Zero-point energy of HCaCl with the exact kinetic energy

In HCaCl, let ρ₁ and ρ₂ be the vectors from the central Ca to H and Cl, in units of 2.019 and 2.481 Å, and θ the angle between them. Put uᵢ = 1/|ρᵢ|, zᵢ = 1 − uᵢ and d = cos θ + 0.885. With the commonest isotopes and the centre of mass removed, in cm⁻¹,

H = −4.103∇₁² − 0.07832∇₂² − (0.3217∇₁ + 0.2618∇₂)² + V₁ + V₂ + (4.103u₁² + 0.07832u₂²)(1190d² − 380d³) + W,
V₁ = 103000z₁² − 7000z₁³ + 10000z₁⁶,
V₂ = 217000z₂² − 273000z₂³ + 10000000z₂⁶,
W = 25000z₁z₂ + 10000z₁u₁d + 12000z₂u₁d.

The potential was fitted to B3LYP/def2-TZVPP gradients near equilibrium, except for the sixth powers, which were added to keep each Vᵢ above most of its quadratic term. The bend had its last coefficient reduced in size, to leave it one minimum. The rounded numbers define H. Bound the lowest of its levels E₀ ≤ E₁ ≤ … with zero angular momentum. All claims are about this model, not about experiment.

Bounds, including any figure marked "at least", are rounded outwards (lower ones down, upper ones up), and the coefficients of inequalities in the safe direction. Gaps and percentages come from the printed bounds.

Three steps lead to a solvable operator below H. The term with the sum of gradients is the central Ca atom's kinetic energy, which is nonnegative and is dropped. By Sturm's theorem V₁ ≥ 100000z₁² and V₂ ≥ 178000z₂². And completing squares, 25000z₁z₂ ≥ −4020z₁² − 38900z₂², 10000z₁u₁d ≥ −33900z₁² − 180·4.103u₁²d² and 12000z₂u₁d ≥ −48800z₂² − 180·4.103u₁²d²; the bend on the other bond is lowered by the same 360d², to match.

At zero angular momentum ψ depends only on the lengths ρᵢ and on c = cos θ, and on ρ₁ρ₂ψ each −∇ᵢ² acts as −∂²/∂ρᵢ² + uᵢ²L², with L² = −∂_c(1 − c²)∂_c. What is left therefore separates, since both bonds see the same angular operator L² + 830d² − 380d³. Its lowest levels λ are at least 10.44, 40.13 and 80.43, as found in Legendre polynomials with the potential among high degrees replaced by its minimum.

Each bond is then a Kratzer problem k(−∂²/∂ρ² + λu²) + Dz², with levels D(1 − g/n²) for g = D/k and n = v + ½ + √(g + λ + ¼), v = 0, 1, …. For Ca–H, k = 4.103 and D = 100000 − 4020 − 33900 = 62080, so g ≈ 15130.4 and the lowest has n − √g ≈ 0.543446 and an energy of at least 544.93. For Ca–Cl, k = 0.07832 and D = 178000 − 38900 − 48800 = 90300, so g ≈ 1152960 and the lowest has n − √g ≈ 0.504978 and an energy of at least 84.87. Adding the two bonds' energies at the same λ, for quanta (v₁, v₂, angular), gives E₀ ≥ 629.8 from (0, 0, 0), E₁ ≥ 752.06 from (0, 0, 1), E₂ ≥ 797.52 from (0, 1, 0) and E₃ ≥ 917.26 from (0, 0, 2) (100 ms).

That bound on E₀ is 254 under the best upper bound below, or 29% of E₀. In the best trial state below (uncertified), the central atom's kinetic energy accounts for 49 of it, the lowered stretching curves for 25 and the cross terms for 161; the other 19 is gained by relaxing the state.

Temple's inequality needs a bound on E₁ above E₀ ≈ 883.4, and 752.06 is below it. Call the separable operator H₀. The levels of H₀ + t(H − H₀) rise with t, so a lower bound at one t holds at all larger t, and for H. If at some t a level's Ritz value is under the known bound on the next, Lehmann's method bounds that level and all lower ones from below. Starting from the separable state (0, 2, 0), with 520 functions (30 s):

t | known | Ritz value of the level beneath, at this t | new bounds
0.08 | E₅ ≥ 964.78 | 959.5 | E₄ ≥ 959.4
0.1 | E₄ ≥ 959.4 | 950.9 | E₃ ≥ 950.8
0.32 | E₃ ≥ 950.8 | 943.8 | E₂ ≥ 943.7
0.66 | E₂ ≥ 943.7 | 937.8 | E₁ ≥ 937.8

Now take ρ₁^156.2 exp(−156ρ₁) ρ₂^1217 exp(−1216ρ₂) (1 − cos θ)^7 times a polynomial in ρ₁, ρ₂ and cos θ. All integrals are rational multiples of its norm (4.1 s). The Ritz energy ε is an upper bound, and with E₁ ≥ 937.8 and the variance σ², Temple's lower bound is ε − σ²/(937.8 − ε), provided that the denominator is positive.

degree | functions | ε | σ² | Temple's bound | gap/E₀
0 | 1 | 914.4 | 25410 | below 0 | –
2 | 10 | 888.5 | 3697 | 813.5 | 8.5%
4 | 35 | 883.7 | 629.9 | 872.0 | 1.3%
6 | 84 | 883.5 | 93.17 | 881.7 | 0.20%
8 | 165 | 883.383 | 5.268 | 883.285 | 0.011%
10 | 286 | 883.381 | 0.6415 | 883.368 | 0.0015%

So 883.368 ≤ E₀ ≤ 883.381 for HCaCl. The harmonic frequencies of this H are 1314.9, 357.1 and 132.9, and half their sum, 902.45, is too high by at least 19. The best state has ⟨z₁⟩ = 0.00806, ⟨z₂⟩ = 0.00177 and ⟨d⟩ = −0.023, uncertified.

Gaps and ratios use the printed bounds unless stated. Intermediate decimals and uncertified values are each rounded from full precision, but the half sum and the gain from relaxing use the printed ones. The final lower bound is the row of degree 10.